A ground-state mean from energy bounds: a multi-spin Ising model in a transverse field on an infinite decorated chain of three sites per cell

Each site has a spin ½ with Pauli matrices X, Y, Z, and a string is a product of these. H is the sum of h over all shifts of the site numbers by multiples of 3. Its ground-state energy is e₀ for each copy of h. Enclose ⟨O⟩ in any ground state that those shifts leave unchanged, for
  (a) h = −Z₃Z₄Z₅Z₆ − 2X₁ − 2X₂ − 2X₃
    O = Z₃Z₄Z₅Z₆
  (b) h = −4Z₃Z₄Z₅Z₆ − X₁ − X₂ − X₃
    O = Z₃Z₄Z₅Z₆
  (c) h = 2Z₃Z₄Z₅Z₆ − 2X₁ − X₂ − 2X₃
    O = X₁ + X₂ + X₃
  (d) h = −2Z₃Z₄Z₅Z₆ − 5X₁ − 5X₂ − 5X₃
    O = Z₃Z₄Z₅Z₆

Bounds are rounded outwards (lower ones down, upper ones up). Percentages come from the rounded numbers as printed.

(a) For an upper bound, take the state with X₁ = X₂ = X₃ = 1, repeated every three sites. Only products of the fixed strings have nonzero means, so ⟨Z₃Z₄Z₅Z₆⟩ = 0. This gives ⟨h⟩ = −2 − 2 − 2 = −6.

From here on, consider only states that H's shifts leave unchanged, so that a string and its shifts have the same mean. If K = h + λO has ⟨K⟩ ≥ L in every such state, then in a ground state λ⟨O⟩ is at least L minus the trial energy.

For λ = 1, K = −2X₁ − 2X₂ − 2X₃. On any set of mutually anticommuting strings P, Σ⟨P⟩² ≤ 1, because the operator Σ⟨P⟩P has the mean Σ⟨P⟩² and squares to that same number. These inequalities can be added with weights. The weighted sets
  1 × {X₁}
  1 × {X₂}
  1 × {X₃}
add up to ⟨X₁⟩² + ⟨X₂⟩² + ⟨X₃⟩² ≤ 3. By Cauchy–Schwarz, with each squared coupling divided by its coefficient in that sum,
  ⟨K⟩² ≤ 3·(4 + 4 + 4) = 36,
so ⟨O⟩ ≥ (−√36 + 6) ≥ 0.000.

For λ = −1, K = −2Z₃Z₄Z₅Z₆ − 2X₁ − 2X₂ − 2X₃. The weighted sets
  1 × {Z₃Z₄Z₅Z₆, X₃}
  1 × {Z₃Z₄Z₅Z₆, X₄}
  1 × {Z₃Z₄Z₅Z₆, X₅}
add up to 3⟨Z₃Z₄Z₅Z₆⟩² + ⟨X₁⟩² + ⟨X₂⟩² + ⟨X₃⟩² ≤ 3. By Cauchy–Schwarz,
  ⟨K⟩² ≤ 3·(4/3 + 4 + 4 + 4) = 40,
so ⟨O⟩ ≤ (√40 − 6) ≤ 0.325.

Hence 0.000 ≤ ⟨O⟩ ≤ 0.325, which is 16% of [−1, 1]. Numerically (uncertified, on a ring of 12 sites) ⟨O⟩ ≈ 0.125.

(b) For an upper bound, start from the state with X₁ = X₂ = X₃ = 1, repeated every three sites. With c = cos θ and s = sin θ, U = exp(iθG/2) has U†PU = cP + i·sPG if P anticommutes with G. Apply U, with all its repeats, for
  G = Z₃Y₄Z₅Z₆, c₁ = 3/5, s₁ = 4/5
Only products of the fixed strings have nonzero means in the starting state, so ⟨Z₃Z₄Z₅Z₆⟩ = s₁ = 4/5, ⟨X₁⟩ = ⟨X₂⟩ = c₁ = 3/5, ⟨X₃⟩ = c₁² = 9/25. This gives ⟨h⟩ = −4·(4/5) − 3/5 − 3/5 − 9/25 = −4.76.

For λ = 2, K = −2Z₃Z₄Z₅Z₆ − X₁ − X₂ − X₃. The weighted sets
  1 × {Z₃Z₄Z₅Z₆, X₃}
  1 × {Z₃Z₄Z₅Z₆, X₄}
  1 × {Z₃Z₄Z₅Z₆, X₅}
add up to 3⟨Z₃Z₄Z₅Z₆⟩² + ⟨X₁⟩² + ⟨X₂⟩² + ⟨X₃⟩² ≤ 3. By Cauchy–Schwarz,
  ⟨K⟩² ≤ 3·(4/3 + 1 + 1 + 1) = 13,
so ⟨O⟩ ≥ (−√13 + 4.76)/2 ≥ 0.577.

For λ = −4, K = −8Z₃Z₄Z₅Z₆ − X₁ − X₂ − X₃. The weighted sets
  1 × {Z₃Z₄Z₅Z₆, X₃}
  1 × {Z₃Z₄Z₅Z₆, X₄}
  1 × {Z₃Z₄Z₅Z₆, X₅}
add up to 3⟨Z₃Z₄Z₅Z₆⟩² + ⟨X₁⟩² + ⟨X₂⟩² + ⟨X₃⟩² ≤ 3. By Cauchy–Schwarz,
  ⟨K⟩² ≤ 3·(64/3 + 1 + 1 + 1) = 73,
so ⟨O⟩ ≤ (√73 − 4.76)/4 ≤ 0.947.

Hence 0.577 ≤ ⟨O⟩ ≤ 0.947, which is 19% of [−1, 1]. Numerically ⟨O⟩ ≈ 0.782.

(c) For an upper bound, start from the state with X₁ = X₂ = X₃ = 1, repeated every three sites. Apply U, with all its repeats, for
  G = Z₃Z₄Y₅Z₆, c₁ = 24/25, s₁ = −7/25
Then ⟨Z₃Z₄Z₅Z₆⟩ = s₁ = −7/25, ⟨X₁⟩ = ⟨X₂⟩ = c₁ = 24/25, ⟨X₃⟩ = c₁² = 576/625. This gives ⟨h⟩ = 2·(−7/25) − 2·(24/25) − 24/25 − 2·(576/625) = −5.2832.

For λ = 1/2, K = 2Z₃Z₄Z₅Z₆ − (3/2)X₁ − (1/2)X₂ − (3/2)X₃. The weighted sets
  3 × {Z₃Z₄Z₅Z₆, X₃}
  3 × {Z₃Z₄Z₅Z₆, X₄}
  1 × {Z₃Z₄Z₅Z₆, X₅}
add up to 7⟨Z₃Z₄Z₅Z₆⟩² + 3⟨X₁⟩² + ⟨X₂⟩² + 3⟨X₃⟩² ≤ 7. By Cauchy–Schwarz,
  ⟨K⟩² ≤ 7·(4/7 + (9/4)/3 + (1/4)/1 + (9/4)/3) = 65/4,
so ⟨O⟩ ≥ (−√(65/4) + 5.2832)/(1/2) ≥ 2.504.

For λ = −2, K = 2Z₃Z₄Z₅Z₆ − 4X₁ − 3X₂ − 4X₃. The weighted sets
  4 × {Z₃Z₄Z₅Z₆, X₃}
  4 × {Z₃Z₄Z₅Z₆, X₄}
  3 × {Z₃Z₄Z₅Z₆, X₅}
add up to 11⟨Z₃Z₄Z₅Z₆⟩² + 4⟨X₁⟩² + 3⟨X₂⟩² + 4⟨X₃⟩² ≤ 11. By Cauchy–Schwarz,
  ⟨K⟩² ≤ 11·(4/11 + 16/4 + 9/3 + 16/4) = 125,
so ⟨O⟩ ≤ (√125 − 5.2832)/2 ≤ 2.949.

Hence 2.504 ≤ ⟨O⟩ ≤ 2.949, which is 7.4% of [−3, 3]. Numerically ⟨O⟩ ≈ 2.839.

(d) For an upper bound, take the state with X₁ = X₂ = X₃ = 1, repeated every three sites. Then ⟨Z₃Z₄Z₅Z₆⟩ = 0. This gives ⟨h⟩ = −5 − 5 − 5 = −15.

For λ = 2, K = −5X₁ − 5X₂ − 5X₃. The weighted sets
  1 × {X₁}
  1 × {X₂}
  1 × {X₃}
add up to ⟨X₁⟩² + ⟨X₂⟩² + ⟨X₃⟩² ≤ 3. By Cauchy–Schwarz,
  ⟨K⟩² ≤ 3·(25 + 25 + 25) = 225,
so ⟨O⟩ ≥ (−√225 + 15)/2 ≥ 0.000.

For λ = −2, K = −4Z₃Z₄Z₅Z₆ − 5X₁ − 5X₂ − 5X₃. The weighted sets
  1 × {Z₃Z₄Z₅Z₆, X₃}
  1 × {Z₃Z₄Z₅Z₆, X₄}
  1 × {Z₃Z₄Z₅Z₆, X₅}
add up to 3⟨Z₃Z₄Z₅Z₆⟩² + ⟨X₁⟩² + ⟨X₂⟩² + ⟨X₃⟩² ≤ 3. By Cauchy–Schwarz,
  ⟨K⟩² ≤ 3·(16/3 + 25 + 25 + 25) = 241,
so ⟨O⟩ ≤ (√241 − 15)/2 ≤ 0.263.

Hence 0.000 ≤ ⟨O⟩ ≤ 0.263, which is 13% of [−1, 1]. Numerically ⟨O⟩ ≈ 0.100.